Tsirelson's bound for a Bell operator with 5 + 4 observables

Hermitian operators Aᵢ on one system and Bⱼ on another all square to 1. Let E₀ be the least mean of H over all such operators and all states. Does the bound for numbers ±1 still hold?
  (a) H = A₁(2B₁ + B₂ + B₄) + A₂(B₁ − B₃) + A₃(B₁ − B₃) + A₄(B₁ − B₄) + A₅(B₂ − B₃ + 2B₄)
  (b) H = A₁(B₁ + 2B₂ + 2B₄) + A₂(B₁ + B₃) + A₃(B₁ − B₃) + A₄(2B₁ + 2B₄) + A₅(B₂ − 2B₃ − B₄)
  (c) H = A₁(B₁ + B₂ + B₄) + A₂(B₁ − 2B₃) + A₃(B₁ − B₃) + A₄(2B₁ − 2B₄) + A₅(2B₂ − B₃ + B₄)

Bounds are rounded outwards (lower ones down, upper ones up). Percentages come from the rounded numbers as printed.

(a) Write H = Σ AᵢCᵢ. With numbers ±1, the best A's give −Σ|Cᵢ|, and B₁ = 1 loses nothing. The signs of the B's give Σ|Cᵢ| = 6 for ++++, 6 for +++−, 12 for ++−+, 8 for ++−−, 2 for +−++, 6 for +−+−, 8 for +−−+, 8 for +−−−. So classically H ≥ −12.

For operators, with braces for anticommutators,
  C₁² = 6 + 2{B₁, B₂} + 2{B₁, B₄} + {B₂, B₄}
  C₂² = 2 − {B₁, B₃}
  C₃² = 2 − {B₁, B₃}
  C₄² = 2 − {B₁, B₄}
  C₅² = 6 − {B₂, B₃} + 2{B₂, B₄} − 2{B₃, B₄}
Weights are chosen roughly in proportion to 1/√⟨Cᵢ²⟩ at a numerical minimum of ⟨H⟩. The anticommutators cancel or fit into squares: W = C₁² + 2C₂² + 2C₃² + 4C₄² + C₅² = 28 + 2{B₁, B₂} − 4{B₁, B₃} − 2{B₁, B₄} − {B₂, B₃} + 3{B₂, B₄} − 2{B₃, B₄} = 48 − [(2B₁ − B₂ + 2B₃ + B₄)² + 3(B₂ + B₃)² + 2(B₂ − B₄)²] ≤ 48. As ⟨AᵢCᵢ⟩² ≤ ⟨Cᵢ²⟩, Cauchy–Schwarz gives ⟨H⟩² ≤ (1 + 1/2 + 1/2 + 1/4 + 1)·48 = 156, and E₀ ≥ −2√39 ≥ −12.4900.

In a singlet, spin components along unit vectors a and b have the mean product −a·b, so an Aᵢ along Cᵢ gives minus its length. With Pauli matrices Z and X, take B₁ = Z, B₂ = (4/5)Z + (3/5)X, B₃ = −(12/13)Z − (5/13)X, B₄ = (3/5)Z + (4/5)X. Then
  C₁ = (17/5)Z + (7/5)X, of length 13√2/5
  C₂ = (25/13)Z + (5/13)X, of length 5√26/13
  C₃ = (25/13)Z + (5/13)X, of length 5√26/13
  C₄ = (2/5)Z − (4/5)X, of length 2√5/5
  C₅ = (38/13)Z + (168/65)X, of length 2√16081/65
and ⟨H⟩ ≤ −12.3955, which breaks the classical bound.

Hence −12.4900 ≤ E₀ ≤ −12.3955, a gap of 24% of the trial state's violation of the classical bound (12.3955 − 12 = 0.3955).

(b) The signs of the B's give Σ|Cᵢ| = 13 for ++++, 3 for +++−, 13 for ++−+, 7 for ++−−, 11 for +−++, 7 for +−+−, 7 for +−−+, 7 for +−−−. So classically H ≥ −13.

For operators,
  C₁² = 9 + 2{B₁, B₂} + 2{B₁, B₄} + 4{B₂, B₄}
  C₂² = 2 + {B₁, B₃}
  C₃² = 2 − {B₁, B₃}
  C₄² = 8 + 4{B₁, B₄}
  C₅² = 6 − 2{B₂, B₃} − {B₂, B₄} + 2{B₃, B₄}
Then W = 2C₁² + 5C₂² + 6C₃² + 2C₄² + 3C₅² = 74 + 4{B₁, B₂} − {B₁, B₃} + 12{B₁, B₄} − 6{B₂, B₃} + 5{B₂, B₄} + 6{B₃, B₄} = 122 − [(1/5)(B₁ + 6B₂ + 5B₃ − 6B₄)² + (1/95)(−26B₁ + 19B₂ + 11B₄)² + (2/1387)(73B₁ − 74B₄)² + (46/73)B₄²] ≤ 122. So ⟨H⟩² ≤ (1/2 + 1/5 + 1/6 + 1/2 + 1/3)·122 = 1037/5, and E₀ ≥ −14.4014.

Take B₁ = Z, B₂ = (4/5)Z + (3/5)X, B₃ = −X, B₄ = Z. Then
  C₁ = (23/5)Z + (6/5)X, of length √565/5
  C₂ = Z − X, of length √2
  C₃ = Z + X, of length √2
  C₄ = 4Z, of length 4
  C₅ = −(1/5)Z + (13/5)X, of length √170/5
and ⟨H⟩ ≤ −14.1900, which breaks the classical bound.

Hence −14.4014 ≤ E₀ ≤ −14.1900, a gap of 18% of the trial state's violation of the classical bound (14.19 − 13 = 1.19).

(c) The signs of the B's give Σ|Cᵢ| = 6 for ++++, 6 for +++−, 12 for ++−+, 12 for ++−−, 4 for +−++, 10 for +−+−, 6 for +−−+, 12 for +−−−. So classically H ≥ −12.

For operators,
  C₁² = 3 + {B₁, B₂} + {B₁, B₄} + {B₂, B₄}
  C₂² = 5 − 2{B₁, B₃}
  C₃² = 2 − {B₁, B₃}
  C₄² = 8 − 4{B₁, B₄}
  C₅² = 6 − 2{B₂, B₃} + 2{B₂, B₄} − {B₃, B₄}
Then W = 5C₁² + 4C₂² + 6C₃² + 4C₄² + 3C₅² = 97 + 5{B₁, B₂} − 14{B₁, B₃} − 11{B₁, B₄} − 6{B₂, B₃} + 11{B₂, B₄} − 3{B₃, B₄} = 161 − [(1/12)(11B₁ − 11B₂ + 3B₃ + 12B₄)² + (1/708)(61B₁ + 59B₂ + 105B₃)² + (2/4661)(65B₁ + 79B₃)² + (67/79)B₁²] ≤ 161. So ⟨H⟩² ≤ (1/5 + 1/4 + 1/6 + 1/4 + 1/3)·161 = 966/5, and E₀ ≥ −13.8997.

Take B₁ = Z, B₂ = (3/5)Z + (4/5)X, B₃ = −(4/5)Z − (3/5)X, B₄ = X. Then
  C₁ = (8/5)Z + (9/5)X, of length √145/5
  C₂ = (13/5)Z + (6/5)X, of length √205/5
  C₃ = (9/5)Z + (3/5)X, of length 3√10/5
  C₄ = 2Z − 2X, of length 2√2
  C₅ = 2Z + (16/5)X, of length 2√89/5
and ⟨H⟩ ≤ −13.7712, which breaks the classical bound.

Hence −13.8997 ≤ E₀ ≤ −13.7712, a gap of 7.3% of the trial state's violation of the classical bound (13.7712 − 12 = 1.7712).